A strict-correlation bound on the ground state of three electrons hopping on 10 sites of a simple cubic lattice

A finite lattice model has three spin-polarized electrons, at most one per site. The sites are A (0,0,0), B (0,1,0), C (1,1,0), D (1,2,0), E (0,1,1), F (1,1,1), G (0,2,1), H (1,2,1), J (1,3,1), K (1,1,2). The softened Coulomb pair energy 120/(r + 1) is rounded to w = 60, 50, 44, 40, 37, 35, 28 at squared distances r² = 1, 2, 3, 4, 5, 6, 11. A trap 12r² around F gives the rounded site energies v = A 36, B 24, C 12, D 24, E 12, F 0, G 24, H 12, J 48, K 12. With n_i counting the particles on site i, the Hamiltonian is Ĥ = T + Σ v_i n_i + W, where W is the total repulsion and T hops with amplitude −t = −3 along the bonds AB, BC, BE, CD, CF, DH, EF, EG, FH, FK, GH, HJ. E₀ is its lowest eigenvalue.

Bounds are rounded outwards (lower ones down, upper ones up). Gaps come from the printed numbers.

The pair energies are
   B  C  D  E  F  G  H  J  K
A 60 50 37 50 44 37 35 28 35
B    60 50 60 50 50 44 35 37
C       60 50 60 44 50 37 40
D          44 50 50 60 50 37
E             60 60 50 37 50
F                50 60 40 60
G                   60 50 44
H                      60 50
J                         37

Upper bounds. Without hopping, a best configuration (list of occupied sites) is CEK, with repulsion 50 + 40 + 50 = 140 and site energy 36, so E₀ ≤ 176. A trial vector from diagonalizing 120 states gives E₀ ≤ 167.95, with ⟨n⟩ = A 0.02, B 0.14, C 0.78, D 0.05, E 0.18, F 0.10, G 0.30, H 0.44, J 0.02, K 0.97. Gaps are relative to the 8.05 that hopping gains.

Lower bounds. For any potential u, Ĥ = (T + Σ (v_i + u_i) n_i) + (W − Σ u_i n_i). The first part describes free fermions, and is at least the sum of its lowest filled levels, which are rounded down here. The second is classical, and is at least its minimum over the 120 configurations.
1. Take u = 0. The filled levels sum to −2.66 + 10.69 + 11.13 = 19.16. The classical minimum is 100, at AJK. So E₀ ≥ 119.16 (gap 606%).
2. Take u = −v, which leaves bare hopping. The filled levels sum to −8.48 − 4.46 − 3.00 = −15.94. The classical minimum is 140 + 36 = 176, at CEK (tied with CGK and CHK). So E₀ ≥ 160.06 (gap 98%).
3. Take the mean field of the trial occupations, Σ_{j≠i} w_ij ⟨n_j⟩, rounded and shifted: u = (34, 47, 12, 56, 56, 78, 40, 42, 35, 0). The filled levels sum to 11.86 + 23.48 + 52.20 = 87.54. The classical minimum is 131 − 168 = −37, at ADF. So E₀ ≥ 50.54 (gap 1459%).
4. Maximize over u, which is Kohn–Sham theory with the strictly correlated functional, and round: u = (3, 15.5, 24.5, 15.5, 27, 43, 15, 27, 0, 22.5). The filled levels sum to 30.70 + 33.89 + 34.90 = 99.49. The classical minimum is 139 − 73 = 66, at AFH (tied with AFJ, BFK, BHK, CEK, CGK, CHK, DEK and DFK). So E₀ ≥ 165.49 (gap 31%).

Before u is rounded, mixtures of the free ground states and of the classical minima share one density, A 0.09, B 0.29, C 0.51, D 0.11, E 0.15, F 0.17, G 0.33, H 0.42, J 0.02, K 0.91 (uncertified). The determinant of the filled levels is itself a trial state, with energy at most 170.5. The gap of 2.46 has two sources: the trial vector lies 1.20 above step 4's sum of levels and 1.26 above its classical minimum. Eight of the vector's likeliest configurations are
configuration | repulsion W | Σu | W − Σu above its minimum | probability
CHK | 50 + 40 + 50 = 140 | 74 | 0 | 0.298
CGK | 44 + 40 + 44 = 128 | 62 | 0 | 0.249
CEK | 50 + 40 + 50 = 140 | 74 | 0 | 0.148
BHK | 44 + 37 + 50 = 131 | 65 | 0 | 0.095
CFK | 60 + 40 + 60 = 160 | 90 | 4 | 0.041
BGK | 50 + 37 + 44 = 131 | 53 | 12 | 0.016
AHK | 35 + 35 + 50 = 120 | 52.5 | 1.5 | 0.015
DEK | 44 + 37 + 50 = 131 | 65 | 0 | 0.015

Changing the hopping, with u optimized anew and each gap relative to that hopping's gain:
t | E₀ ≥, with u = 0 | E₀ ≥, best u | E₀ ≤ | gap
1 | 123.4 | 173.41 | 174.06 | 34%
3 | 119.1 | 165.49 | 167.95 | 31%
10 | 91.2 | 131.72 | 136.84 | 13%
30 | −7.6 | 29.91 | 36.14 | 4.5%
100 | −376.7 | −334.79 | −325.82 | 1.8%